Twelve spin-polarized electrons on Haldane's sphere at 2l = 26 with Coulomb repulsion in the n = 2 level

N = 12 spin-polarized electrons share the 27 orbitals of one Landau level on a sphere, a finite shell with l = 13. That is the value 2l = (5/2) N − 4 of Jain's ν = 2/5 state. With n_m the number of pairs of angular momentum 2l − m (m odd), and Haldane's pseudopotentials V_m as coefficients,
H = 0.4229 n₁ + 0.3838 n₃ + 0.3252 n₅ + 0.2614 n₇ + 0.2298 n₉ + 0.21 n₁₁ + 0.1964 n₁₃ + 0.1866 n₁₅ + 0.1794 n₁₇ + 0.1742 n₁₉ + 0.1705 n₂₁ + 0.1681 n₂₃ + 0.1668 n₂₅.
These are the rounded values for 1/r (in units of e²/εℓ) in the n = 2 Landau level, with r the chord in magnetic lengths ℓ and radius √11. There is no neutralizing background. Bound the ground-state energy E.

Bounds are rounded outwards (lower ones down, upper ones up), and the certificate's constant down. Gaps come from the printed numbers.

The 13 numbers n_m ≥ 0 sum to 66. Spread evenly over the pair states they give 18.335, the mean energy of all 1.7×10⁷ states. The occupations 111000000000011111111100000 of the L_z orbitals give E ≤ 17.642. An unrestricted determinant (0.2 s) gives E ≤ 17.600. The best vector in 332,578 occupation states (60 s) gives E ≤ 17.505. Gaps to the best upper bound are given as shares of the 0.830 gained below that mean.

Minimizing ⟨H⟩ over mean n_m, under conditions that every state obeys, bounds E from below. The rank-k density multipole has the square G_k = 12 + 2 Σ R_k(m) n_m ≥ 0, where the 6j symbol in R_k(m) = 27(−1)^m{13 13 26−m; 13 13 k} makes it a polynomial in x = (26 − m)(27 − m)/364 − 1: R₁ = x, R₂ = (1092 x² + 3 x − 364)/725.
With G₁ alone, the minimum 15.868 has n₇ = 822/37 and n₉ ≈ 43.78, where R₁ ≈ 0.044, −0.159 and G₁ = 0. Dually, with rounded multipliers, every V_m ≥ 0.2545 + 0.1554 R₁, and Σ R_k n_m ≥ −6, so E ≥ 66·0.2545 − 6·0.1554 ≥ 15.864.
With G₁ and G₂ alone, the minimum 17.069 has n₁ ≈ 12.82, n₉ ≈ 44.08 and n₂₅ ≈ 9.10, where R₂ ≈ 0.431, −0.464, 0.984 and G₁ = G₂ = 0. Dually, again with rounded multipliers, every V_m ≥ 0.2773 + 0.1588 R₁ + 0.0481 R₂, so E ≥ 66·0.2773 − 6·0.2069 ≥ 17.060.
With G₁, …, G₅ alone, the minimum 17.124 has n₁ ≈ 9.85, n₇ ≈ 27.44, n₉ ≈ 15.03 and n₂₁ ≈ 13.68, where R₅ ≈ −0.427, 0.109, −0.255, −0.069 and G₁ = G₂ = G₅ = 0.
With G₁, …, G₆ alone, the minimum 17.164 has n₁ ≈ 9.41, n₇ ≈ 36.69, n₁₃ ≈ 3.96, n₁₅ ≈ 7.89 and n₂₅ ≈ 8.05, where R₆ ≈ −0.464, −0.295, 0.336, 0.096, 0.885 and G₁ = G₂ = G₅ = G₆ = 0.
Each row gives the bound, and the multipole that its minimum violates most, both from unrounded n_m.
conditions | E ≥ | gap | worst multipole | time
G_k, k ≤ 1 | 15.868 | 197% | G₂ = −51 | <1 ms
G_k, k ≤ 2 | 17.069 | 53% | G₅ = −38 | <1 ms
G_k, k ≤ 3 | 17.069 | 53% | G₅ = −38 | <1 ms
G_k, k ≤ 4 | 17.069 | 53% | G₅ = −38 | <1 ms
G_k, k ≤ 5 | 17.124 | 46% | G₆ = −23 | <1 ms
G_k, k ≤ 6 | 17.164 | 41% | G₇ = −27 | 1 ms
G_k, k ≤ 8 | 17.269 | 28% | G₁₁ = −12 | 2 ms
G_k, k ≤ 10 | 17.269 | 28% | G₁₁ = −12 | 4 ms
G_k, k ≤ 12 | 17.279 | 27% | G₁₆ = −7.7 | 5 ms
G_k, k ≤ 16 | 17.280 | 27% | G₂₀ = −0.32 | 10 ms
G_k, k ≤ 20 | 17.280 | 27% | all ≥ 0 | 10 ms
Onsager's choice, subtracting the potential's own multipole expansion, gives 16.200 (gap 157%).

A rounded certificate for the full linear program subtracts
0.08715 G₁ + 0.02726 G₂ + 0.01107 G₅ + 0.01133 G₆ + 0.0072 G₇ + 0.00132 G₁₁ + 0.00046 G₁₆ + 0.00035 G₂₀
from H, leaving the constant −1.75368 and pair energies ≥ 0.28838. So E ≥ 66·0.28838 − 1.75368 ≥ 17.279. The best trial state's excess of 0.226 over that sits, by unrounded values, in G₆ (23%), G₅ (22%), G₇ (21%), G₂ (16%), n₅ (8%) and G₁₁ (4%), with the other 6% in smaller terms. The unrounded certificate, which isn't printed, proves the stronger 17.280.

For cubic O, O†O + OO† has no three-body part, so it constrains the n_m too. Its positivity for O = a†a†a† (T1: 35 blocks up to 5×5, 60 ms) gives 17.363 (gap 17%). Adding O = a†a†a (T2: 39 blocks up to 13×13, 0.2 s) gives 17.433 (gap 8.7%). In all, 17.433 ≤ E ≤ 17.505, with the lower bound from the run with T2, whose own certificate isn't printed.

The mean n_m for m ≤ 19 at each optimum, and the structure factor from all the unrounded n_m (uncertified):
m | x | spread evenly | linear program | + T1, T2 | best trial
1 | 0.79 | 9.59 | 12.49 | 10.29 | 9.17
3 | 0.52 | 8.84 | 2.27 | 4.41 | 5.55
5 | 0.27 | 8.09 | 0 | 3.77 | 5.26
7 | 0.04 | 7.33 | 15.19 | 10.24 | 9.17
9 | −0.16 | 6.58 | 0.36 | 7.41 | 8.08
11 | −0.34 | 5.83 | 17.84 | 9.40 | 8.35
13 | −0.50 | 5.08 | 4.61 | 7.17 | 6.68
15 | −0.64 | 4.32 | 6.63 | 5.77 | 5.18
17 | −0.75 | 3.57 | 6.48 | 3.81 | 3.74
19 | −0.85 | 2.82 | 0.13 | 2.06 | 2.39
G_k/12 for k = 1, …, 12, linear program: 0, 0, 2.75, 0.25, 0, 0, 0, 0.64, 0.79, 1.04, 0, 0.04.
+ T1, T2: 0.00, 0.08, 1.95, 0.51, 0.24, 0.24, 0.39, 0.65, 0.75, 0.60, 0.52, 0.69.
Best trial: 0.00, 0.11, 1.56, 0.63, 0.36, 0.39, 0.54, 0.66, 0.70, 0.63, 0.59, 0.70.

Adding ⟨H⟩ ≤ 17.505 and extremizing each quantity proves that every ground state has 7.14 ≤ ⟨n₁⟩ ≤ 10.88, 2.86 ≤ ⟨n₃⟩ ≤ 7.90, 3.98 ≤ ⟨G₃⟩ ≤ 25.34 and G₁ ≤ 0.935. As L(L + 1) = 182 G₁, its angular momentum is L ≤ 12, out of a possible 90.